One qubit and two modes with transverse and longitudinal coupling

With Pauli matrices X, Y, Z and untruncated oscillators a and b, in units of a's quantum,
H = Z + a†a + 1.5b†b + 0.6X(a + a†) + 0.4Z(b + b†).
Bound the ground energy E from below, by sums of squares and by constraints on the ground state's moments.

Bounds are rounded outwards (lower ones down, upper ones up). Gaps and percentages come from the printed numbers, unless stated otherwise.

H is real and commutes with Z(−1)^(a†a). A Ritz state with up to 8 quanta gives E ≤ −1.22580623, which is S ≈ 0.226 below the uncoupled level at −1.000. Dropping the squares A†A with A = 0.6X + a and 1.5A†A with A = (4/15)Z + b leaves −7/15 + Z, so E ≥ −1.4667, a gap of 1.1 S.

Any other squares A†A may be dropped too, if what remains acts on the qubit alone. Letting A combine a, a†, b, b† and qubit operators of the same symmetry gives −1.2464, closing 91% of that gap. Further terms in A, the best pair first, with the runners-up in brackets:
iYa and iYa†: −1.2367, 95% closed (in their place, the pair with iYb would reach about −1.2367 and that with Za −1.2382).
Xa and Xa†: −1.2288, 99% closed (in their place, the pair with Za would reach about −1.2304 and that with Zb −1.2329).
Zb and Zb†: −1.22635, 99.8% closed (in their place, the pair with Za would reach about −1.22877 and that with Xb −1.22877).

Pruned and rounded, such a certificate is H = R + Σ Qᵢⱼvᵢ†vⱼ, with Q positive semidefinite and given by its lower triangle:
v = (1, Z, b, b†, Xa, Xa†, iYa, iYa†, Zb),
Q = [0.433; 0.519, 0.756; −0.02, 0.172, 0.745; 0.04, 0.054, 0, 0.005; −0.179, −0.255, −0.006, −0.021, 0.309; 0.081, 0.107, 0.011, 0.008, −0.063, 0.02; 0.44, 0.589, 0.002, 0.043, −0.019, 0.063, 0.651; 0.078, 0.109, 0.021, 0.008, −0.063, 0.019, 0.063, 0.02; 0.174, −0.02, 0, 0, 0.006, 0.022, −0.002, 0.01, 0.75].
Expanding reproduces H's terms with oscillators, for example:
Xa: −0.179 + 0.081 + 0.589 + 0.109 = 0.6
Zb: 0.174 + 0.172 + 0.054 = 0.4
a†a: 0.309 + 0.02 + 0.651 + 0.02 = 1
b†b: 0.745 + 0.005 + 0.75 = 1.5
b: −0.02 + 0.04 − 0.02 = 0
iYa: 0.44 − 0.078 − 0.255 − 0.107 = 0
a²: −0.063 + 0.063 = 0
Za²: 0.063 − 0.063 = 0
Za†a: 2·0.019 − 2·0.019 = 0
Xab: 0.011 − 0.021 + 0.01 = 0
What remains is R = −1.234, so E ≥ −1.234. This short version closes 97% of the first gap.

Allowing every A that is linear in the oscillators is the same as minimizing ⟨H⟩ over moments of degree 2 with all ⟨A†A⟩ ≥ 0, and gives −1.22635. An eigenstate also has ⟨[H, O]⟩ = 0, which that optimum violates. For example, with shares from unrounded bounds:
[H, Xa] = −0.6 − Xa + 2iYa + 0.8i(Yab + Yb†a) has the mean 0.0040. Imposed alone, it closes 1.1% of what is left.
[H, iYa] = −0.6Z + 2Xa − iYa − 1.2(Za² + Za†a) + 0.8(Xab + Xb†a) has the mean 0.0039. Imposed alone, it closes under 1% of what is left.
[H, Zb] = −0.4 − 1.5Zb − 1.2i(Yab + Ya†b) has the mean 9.2e-4. Imposed alone, it closes under 1% of what is left.
A ground state has ⟨O†[H, O]⟩ ≥ 0 as well, since O cannot lower its energy. The cases that limit the fourth moments are
O = a²: ⟨1.2Xa†²a + 2a†²a²⟩ ≤ 0.
O = ab: ⟨0.4Za†b†a + 0.6Xa†b†b + 2.5a†b†ab⟩ ≤ 0.
O = b²: ⟨0.8Zb†²b + 3b†²b²⟩ ≤ 0.

In the table O runs over the products whose commutator fits the degree, and ⟨Oᵢ†[H, Oⱼ]⟩ is a positive matrix.
constraints | moments | lower bound | gap/S | time
degree 2: squares | 17 | −1.22635 | 0.0024 | 20 ms
and [H, O] | 17 | −1.22614 | 0.0015 | 20 ms
and O†[H, O] | 17 | −1.22614 | 0.0015 | 30 ms
degree 4: squares alone | 75 | −1.22635 | 0.0024 | 50 ms
and O†[H, O] for O = a², ab, b² | 75 | −1.2258093 | 1.4e-5 | 60 ms
and [H, O] | 75 | −1.2258081 | 8.3e-6 | 50 ms
and O†[H, O] | 75 | −1.22580624* | 4.4e-8 | 50 ms
*Proved, but the solver was too inaccurate to tell whether these constraints give more.
Squares of degree 4 alone gain nothing, as their quartic terms cannot cancel. The solver's residuals are bounded with the ground state's ‖aᵏψ‖ ≤ 0.6ᵏ and ‖bᵏψ‖ ≤ (4/15)ᵏ, which follow from taking those powers for O. Maximizing ⟨H⟩ under the last row's constraints gives E ≤ −1.2258061 with no trial state.

With ⟨H⟩ held below the Ritz bound, the sixth row encloses these moments of the equal mixture of ground states:
moment | first row's optimum (uncertified) | proved
⟨Z⟩ | −0.920 | [−0.9216, −0.9215]
⟨Xa⟩ | −0.220 | [−0.2169, −0.2168]
⟨Zb⟩ | −0.239 | [−0.2394, −0.2393]
⟨a²⟩ | 0.132 | [0.1301, 0.1302]
⟨a†a⟩ | 0.057 | [0.0551, 0.0552]
⟨b†b⟩ | 0.062 | [0.0615, 0.0616]